Saturation field of competing exchange on a bond-depleted square lattice, J = (1, 0.8, 0.5, −2)

Spins 1/2 sit on an infinite square lattice with 1/5 of its bonds removed. Its 2D cell has five sites (A1, A2, B1, B2, C), and B1(1,0) is B1 shifted by (1,0) cells. Each cell's eight bonds form four symmetry classes:
class 1, J₁ = 1: B1–C, B2–C (making three-site paths)
class 2, J₂ = 0.8: A1–B1(1,0), A2–B2(1,0) (making dimers)
class 3, J₃ = 0.5: A1–A2(0,−1), A1–A2(1,−1) (making chains)
class 4, J₄ = −2: A1–B1, A2–B2 (making dimers)
H = Σ J Sᵢ·Sⱼ − h Σ Sᶻᵢ counts each bond once, with ħ = 1. Bound h*, the least h at which the fully polarized state is a ground state.

Bounds are rounded outwards (lower ones down, upper ones up). Gaps come from the printed bounds.

Let p₁, p₂, p₃, p₄ average the singlet projector Π = 1/4 − S·S by class, and n average ν = 1/2 − Sᶻ. A cell's energy exceeds the polarized state's by −2p₁ − 1.6 p₂ − p₃ + 4p₄ + 5hn. Since 0 ≤ Πᵢⱼ ≤ νᵢ + νⱼ, and the antiferromagnetic couplings sum to 1.8 at A1, 1.8 at B1 and 2 at C, h* ≤ 2.

Give a magnon, or one flipped spin, the amplitudes u = −4, −4, −5, −5, 7 on A1, A2, B1, B2, C, changing sign with each step along the first axis. A bond's Π is then (Δu)²/2, and by class Σ(Δu)² is 2 × 12² = 288, 2 × 9² = 162, 64 and 2 × 1² = 2. So h* ≥ (288 + 0.8 × 162 + 0.5 × 64 − 2 × 2)/(2 × 131) = 1114/655 > 1.700.

This optimized state lies below the polarized one for h under its entry, by interval arithmetic.
state | h* ≥
one magnon, with Bloch phases (160°, −100°) per cell | 1.711
A search for compact bound states of two, three or four magnons found none that beats one magnon.

Spread the coefficients of −2p₁ − 1.6 p₂ − p₃ + 4p₄ + 5hn over a cluster to make an operator W, perhaps with added terms whose weights cancel over equivalent places. If W ≥ 0, then summing its symmetry copies shows that no state lies below the polarized one, so h* ≤ h. Here is one of 12 clusters tried with tuned weights, the best trade-off of bound and simplicity in its size range:
I, B1 with its three neighbours and three further sites: B1, A1(−1,0), A1, C, A2(0,−1), B1(1,0), B2
The table has the best h at which a search by Newton's method certified each, to 0.001, with the number of free weights in brackets.
cluster | sites | equal weights | tuned weights | added pair terms | added three-site terms | gap relative to 1.711 | seconds
I | 7 | 1.891 | 1.712 (7) | 1.712 (13) | 1.712 (14) | 0.058% | 0.3

At h = 1.72, number the sites of I from 1 to 7 and share out these weights evenly:
Π, class 1, total −2: −0.75 over 1–4; −1.25 over 4–7
Π, class 2, total −1.6: −1.6 over 1–2; 0 over 3–6
Π, class 3, total −1: −0.5 over 2–5; −0.5 over 3–5
Π, class 4, total 4: 4 over 1–3
ν, A sites, total 3.44: 2.07 over 2; 0.78 over 3; 0.59 over 5
ν, B sites, total 3.44: 1.93 over 1; 0.01 over 6; 1.5 over 7
ν, C sites, total 1.72: 1.72 over 4
With 1 to 6 flipped spins, W's lowest levels are 0.0037, 0.014, 0.093, 0.85, 2.0, 5.0, and no other sector of flipped spins goes below the least of them. Interval Cholesky factorization proves W ≥ 0.0036 outside the polarized state, where it vanishes, so h* ≤ 1.72. The table's 1.712 comes from a separate certificate at that h, with the weights tuned to seven decimals.

The best upper bound is the table's entry for I with tuned weights, whose certificate isn't printed. So 1.711 ≤ h* ≤ 1.712. The two sides are only 0.001 apart.